Barta bounds for the 4fδ level of NBe¹⁰⁺ at R = 0.6

An electron in ℝ³ has H = −½Δ − 7/r_A − 4/r_B in atomic units, with A and B fixed 0.6 apart. With ξ = (r_A+r_B)/0.6 and η = (r_B−r_A)/0.6, 4fδ is ρ²e^(2iφ)f(ξ)g(η), in cylindrical ρ and φ, where f has no node and g has one node. We enclose its energy E without any integral.

Bounds are rounded outwards (lower ones down, upper ones up). Gaps come from the printed bounds.

For E = −(50/9)p², 2r_Ar_B(H−E) acts on fg as the sum of
X = −(ξ²−1)∂² − 6ξ∂ + p²(ξ²−1) − 6.6ξ and Y = −(1−η²)∂² + 6η∂ + p²(1−η²) − 1.8η.
X's lowest eigenvalue α and Y's second β grow with p and cancel at 4fδ, so α + β ≥ 0 at some p proves E ≥ −(50/9)p². Barta's inequality, applied between the nodes, keeps them within the ranges of Xf/f and Yg/g for trial functions with the right numbers of nodes. These ratios have poles unless Xf and Yg vanish at the nodes.

From below, take p = 0.825, t = (ξ−1)/(ξ+1) in [0,1), and f = (ξ+1)^(1) e^(−0.825ξ)h(t). Then Xf/f has the term (1.65×4 − 6.6)ξ = 0, and the rest is −4.65 − 3t − [t(1−t)²h″ + (3 − 3.3t − 3t²)h′]/h. Put h = exp(∫v dt) with v = 0.426. That makes the rest
−5.928 − 1.7757t + 1.6410t² − 0.1815t³,
whose turning and end values are −5.9280 at t = 0, −6.4419 at 0.60 and −6.2442 at 1. So α ≥ −6.442.
Put g = (η−0.077)exp(∫v dη) with v = ℓ + (η−0.077)(0.07 − 0.003η), where ℓ ≈ 0.2324 has the least degree that makes Yg vanish at 0.077. Then Yg/g = 0.6806 − 1.8η − 0.6806η² − (1−η²)(0.1218 + 0.0259η + 0.0036η² − 0.0004η³ + (9×10⁻⁶)η⁴) + 6η(0.2270 + 0.0702η − 0.003η²) − (−5.8958 − 0.4708η − 0.14η² + 0.006η³), the last bracket coming from differentiating the factor (η−0.077). That is
6.4547 + 0.0068η − 0.0011η² + 0.0023η³ + 0.0036η⁴ − 0.0004η⁵ + (9×10⁻⁶)η⁶,
whose turning and end values are 6.4485 at η = −1, 6.4485 at −0.98 and 6.4659 at 1. So β ≥ 6.448, α + β ≥ 0.006, and E ≥ −(50/9)(0.825)² ≥ −3.7813. Here and below, coefficients are shown rounded, but each step and value uses the exact ones.

From above, take p = 0.8, and f = (ξ+1)^(1.12) e^(−0.8ξ)h(t). Then Xf/f has the term (1.6×4.12 − 6.6)ξ ≤ −0.008, and the rest is −5.152 − 3.494t − [t(1−t)²h″ + (3 − 2.96t − 3.24t²)h′]/h. Put h = exp(∫v dt) with v = 0.57. That makes the rest
−6.862 − 2.132t + 2.497t² − 0.325t³,
whose turning and end values are −6.862 at t = 0, −7.346 at 0.47 and −6.822 at 1. Adding the ξ term's −0.008, α ≤ −6.83.
Put g = (η−0.08)exp(∫v dη) with v = ℓ + (η−0.08)(0.07), where ℓ ≈ 0.242 has the least degree that makes Yg vanish at 0.08. Then Yg/g = 0.64 − 1.8η − 0.64η² − (1−η²)(0.126 + 0.033η + 0.005η²) + 6η(0.236 + 0.07η) − (−5.899 − 0.483η − 0.14η²)
= 6.413 + 0.066η + 0.041η² + 0.033η³ + 0.005η⁴,
which runs from 6.360 at η = −1 to 6.557 at 1. So β ≤ 6.56, α + β ≤ −0.27, and E ≤ −(50/9)(0.8)² ≤ −3.55.

At p = 0.825, α's floor −6.442 becomes −7.65 without the coefficient 0.426. At p = 0.825, β's floor 6.448 becomes 5.24 with the node 0.077 at 0.027, 5.29 with the node 0.077 at 0.127, 5.99 without the coefficient 0.07 and 6.429 without the coefficient −0.003. Without (ξ+1)^(1), Xf/f would fall like −1.65ξ and give no bound.

Tuning p, the nodes and the polynomials in the two exponents, of the listed degrees in t and η, gives these bounds on E. It starts from a fit to the finite-difference results below. The slack is how far the floors lie under α and β at the true p.
degrees | lower | upper | gap/(−E) | slack under α, β | time
0, 1 | −4.20 | −3.04 | 31% | 1, 0.4 | 30 ms
0, 2 | −4.08 | −3.09 | 26% | 1, 0.007 | 50 ms
1, 3 | −3.78 | −3.67 | 2.9% | 0.02, 0.0001 | 80 ms
1, 4 | −3.78 | −3.67 | 2.9% | 0.02, 2×10⁻⁵ | 90 ms
2, 5 | −3.7740 | −3.7716 | 0.064% | 0.003, <10⁻⁶ | 80 ms
3, 7 | −3.77322 | −3.77293 | 0.0077% | 0.0001, <10⁻⁶ | 0.1 s
4, 9 | −3.773193 | −3.773179 | 0.00037% | 2×10⁻⁵, <10⁻⁶ | 0.1 s

Finite differences, uncertified, give E ≈ −3.77319 and α = −β ≈ −6.454, with g vanishing at η ≈ 0.077.